Order of two Bloch levels at Z in an orthorhombic lattice with space group Pban

A particle in the infinite continuum has H = −∇² + V, with

V = 0.6 C₁ + 0.8 C₂ − 0.8 C₃
C₁ = cos z
C₂ = sin x sin y cos z
C₃ = cos x sin 2y sin z

The coordinates are the phases bᵢ·r of the cell's reciprocal basis, so ∇² = ∂x² + 0.75∂y² + 1.25∂z², with energies in units of ħ²b₁²/2m. Reciprocal vectors G = (h, j, l) have integer entries, and |G|² = h² + 0.75j² + 1.25l².

At Bloch vector k = (0, 0, 1/2), sector A is even under (x, y, z) → (−x, y + π, z) and (x + π, −y, z), and odd under (x + π, y + π, −z). Sector B is even under (−x, y + π, z), (x + π, −y, z) and (x + π, y + π, −z). Bound their lowest levels, E_A and E_B, and Δ = E_B − E_A.

Bounds and percentage ranges are rounded outwards (lower limits down, upper ones up). Percentages, and bounds on Δ for this V, come from the printed numbers.

Term by term V ≥ −(0.6×1 + 0.8×1 + 0.8×1) = −2.2, and subdividing the cell proves V ≥ v = −1.41.

Sector A has symmetrized waves of kinetic energy 0.3125, 2.0625, 2.8125, …, of which nine are needed.

function | kinetic energy t | mean square
f₁ = sin(z/2) | 0.3125 | 1/2
f₂ = sin x sin y sin(z/2) | 2.0625 | 1/8
f₃ = sin(3z/2) | 2.8125 | 1/2
f₄ = cos x sin 2y cos(z/2) | 4.3125 | 1/8
f₅ = sin x sin y sin(3z/2) | 4.5625 | 1/8
f₆ = cos x sin 2y cos(3z/2) | 6.8125 | 1/8
f₇ = sin(5z/2) | 7.8125 | 1/2
f₈ = sin x sin y sin(5z/2) | 9.5625 | 1/8
f₉ = cos x sin 2y cos(5z/2) | 11.8125 | 1/8

C₁f₁ = −(1/2) f₁ + (1/2) f₃
C₂f₁ = −(1/2) f₂ + (1/2) f₅
C₃f₁ = (1/2) f₄ − (1/2) f₆
Vf₁ = −0.3 f₁ − 0.4 f₂ + 0.3 f₃ − 0.4 f₄ + 0.4 f₅ + 0.4 f₆
C₁f₃ = (1/2) f₁ + (1/2) f₇
C₂f₃ = (1/2) f₂ + (1/2) f₈
C₃f₃ = (1/2) f₄ − (1/2) f₉
Vf₃ = 0.3 f₁ + 0.4 f₂ − 0.4 f₄ + 0.3 f₇ + 0.4 f₈ + 0.4 f₉

So f₁ has energy θ = 0.3125 − 0.3 = 0.0125, and squared couplings (after normalization) w₂ = 0.4²/4 = 0.04, w₃ = 0.3² = 0.09, w₄ = 0.4²/4 = 0.04, w₅ = 0.4²/4 = 0.04 and w₆ = 0.4²/4 = 0.04. Orthogonal to f₁ and f₃, H ≥ t + v ≥ 2.0625 − 1.41 = 0.6525. So E = −0.114 is a lower bound if the Schur complement of H − E on f₁ and f₃ is nonnegative. Each other function lowers that by at most the product of its couplings over t + v − E, which leaves 1/2 × [[a, b], [b, c]], with
a = 0.1265 − 0.04/0.7665 − 0.04/3.0165 − 0.04/3.2665 − 0.04/5.5165 ≥ 0.0415
c = 2.9265 − 0.04/0.7665 − 0.04/3.0165 − 0.09/6.5165 − 0.04/8.2665 − 0.04/10.5165 ≥ 2.8386
|b| = |0.3 + 0.04/0.7665 − 0.04/3.0165| ≤ 0.339
As a > 0 and ac ≥ b², E_A ≥ −0.114. From above, f₁ + u f₃ has energy (0.0125 + 0.6 u + 2.8125 u²)/(1 + u²), and u = −0.11 gives E_A ≤ −0.019.

Sector B starts at t = 0.3125, 2.0625, 2.8125, …, of which nine are needed.

function | t | mean square
g₁ = cos(z/2) | 0.3125 | 1/2
g₂ = sin x sin y cos(z/2) | 2.0625 | 1/8
g₃ = cos(3z/2) | 2.8125 | 1/2
g₄ = cos x sin 2y sin(z/2) | 4.3125 | 1/8
g₅ = sin x sin y cos(3z/2) | 4.5625 | 1/8
g₆ = cos x sin 2y sin(3z/2) | 6.8125 | 1/8
g₇ = cos(5z/2) | 7.8125 | 1/2
g₈ = sin x sin y cos(5z/2) | 9.5625 | 1/8
g₉ = cos x sin 2y sin(5z/2) | 11.8125 | 1/8

C₁g₁ = (1/2) g₁ + (1/2) g₃
C₂g₁ = (1/2) g₂ + (1/2) g₅
C₃g₁ = (1/2) g₄ + (1/2) g₆
Vg₁ = 0.3 g₁ + 0.4 g₂ + 0.3 g₃ − 0.4 g₄ + 0.4 g₅ − 0.4 g₆
C₁g₃ = (1/2) g₁ + (1/2) g₇
C₂g₃ = (1/2) g₂ + (1/2) g₈
C₃g₃ = −(1/2) g₄ + (1/2) g₉
Vg₃ = 0.3 g₁ + 0.4 g₂ + 0.4 g₄ + 0.3 g₇ + 0.4 g₈ − 0.4 g₉

Here θ = 0.3125 + 0.3 = 0.6125, and w₂ = 0.4²/4 = 0.04, w₃ = 0.3² = 0.09, w₄ = 0.4²/4 = 0.04, w₅ = 0.4²/4 = 0.04 and w₆ = 0.4²/4 = 0.04. Keeping g₁ and g₃, with E = 0.402 below 2.0625 − 1.41:
a = 0.2105 − 0.04/0.2505 − 0.04/2.5005 − 0.04/2.7505 − 0.04/5.0005 ≥ 0.0122
c = 2.4105 − 0.04/0.2505 − 0.04/2.5005 − 0.09/6.0005 − 0.04/7.7505 − 0.04/10.0005 ≥ 2.2106
|b| = |0.3 − 0.04/0.2505 + 0.04/2.5005| ≤ 0.1564
As a > 0 and ac ≥ b², E_B ≥ 0.402. From above, g₁ + u g₃ has energy (0.6125 + 0.6 u + 2.8125 u²)/(1 + u²), and u = −0.13 gives E_B ≤ 0.573.

So far 0.421 ≤ Δ ≤ 0.687, which already puts A lower. Now let P project on a sector's n functions of least kinetic energy, listed above or not. Ritz's upper bound ignores the rest. Schur's lower bound keeps the couplings to them, but lowers V to −1.41 among them. Aronszajn's lowers W = V + 1.41 ≥ 0 to WP(PWP)⁻¹PW, and also bounds the second level, which Temple's inequality needs.

sector | n | Ritz (upper) | Schur | Aronszajn | Temple | (upper − best lower)/splitting | time
A | 1 | 0.02 | −0.13 | −0.12 | −0.35 | 23% | 4 ms
A | 3 | −0.046 | −0.082 | −0.080 | −0.123 | 5.7% | 4 ms
A | 7 | −0.0649 | −0.0738 | −0.0735 | −0.0932 | 1.4% | 5 ms
A | 16 | −0.07179 | −0.07199 | −0.07199 | −0.07299 | 0.033% | 5 ms
A | 36 | −0.071958 | −0.071969 | −0.071969 | −0.072061 | 0.0018% | 7 ms
B | 1 | 0.62 | 0.35 | 0.37 | −0.96 | 42% | 4 ms
B | 3 | 0.556 | 0.515 | 0.516 | 0.463 | 6.7% | 4 ms
B | 7 | 0.5343 | 0.5268 | 0.5269 | 0.5118 | 1.2% | 4 ms
B | 16 | 0.52866 | 0.52845 | 0.52846 | 0.52741 | 0.033% | 5 ms
B | 36 | 0.528495 | 0.528481 | 0.528481 | 0.528370 | 0.0023% | 7 ms
B | 80 | 0.52848278 | 0.52848276 | 0.52848276 | 0.52848252 | 3.3×10⁻⁶% | 18 ms

Hence 0.60044076 ≤ Δ ≤ 0.60045178, and A is lower. Among all the levels at this k (uncertified), E_A is band 1 and E_B is band 2.

First-order perturbation theory gives Δ = 0.6. Second order gives 0.0125 − 0.04/1.75 − 0.09/2.5 − 0.04/4 − 0.04/4.25 − 0.04/6.5 ≈ −0.07192275 for A, which is provably too high, by 0.0058% to 0.0078% of |Δ|. For B it gives 0.6125 − 0.04/1.75 − 0.09/2.5 − 0.04/4 − 0.04/4.25 − 0.04/6.5 ≈ 0.52807725, which is provably too low, by about 0.068% of |Δ|.

By Hellmann–Feynman, ⟨C⟩ is a level's slope in that term's amplitude. The means in the converged states are uncertified, and the last column is proved.

term | mean in f₁ | in state A | in g₁ | in state B | Δ without the term
C₁ | −1/2 | −0.61 | 1/2 | 0.36 | [−0.000001, 0.000001]
C₂ | 0 | −0.10 | 0 | −0.06 | [0.584, 0.585]
C₃ | 0 | 0.03 | 0 | 0.05 | [0.607, 0.608]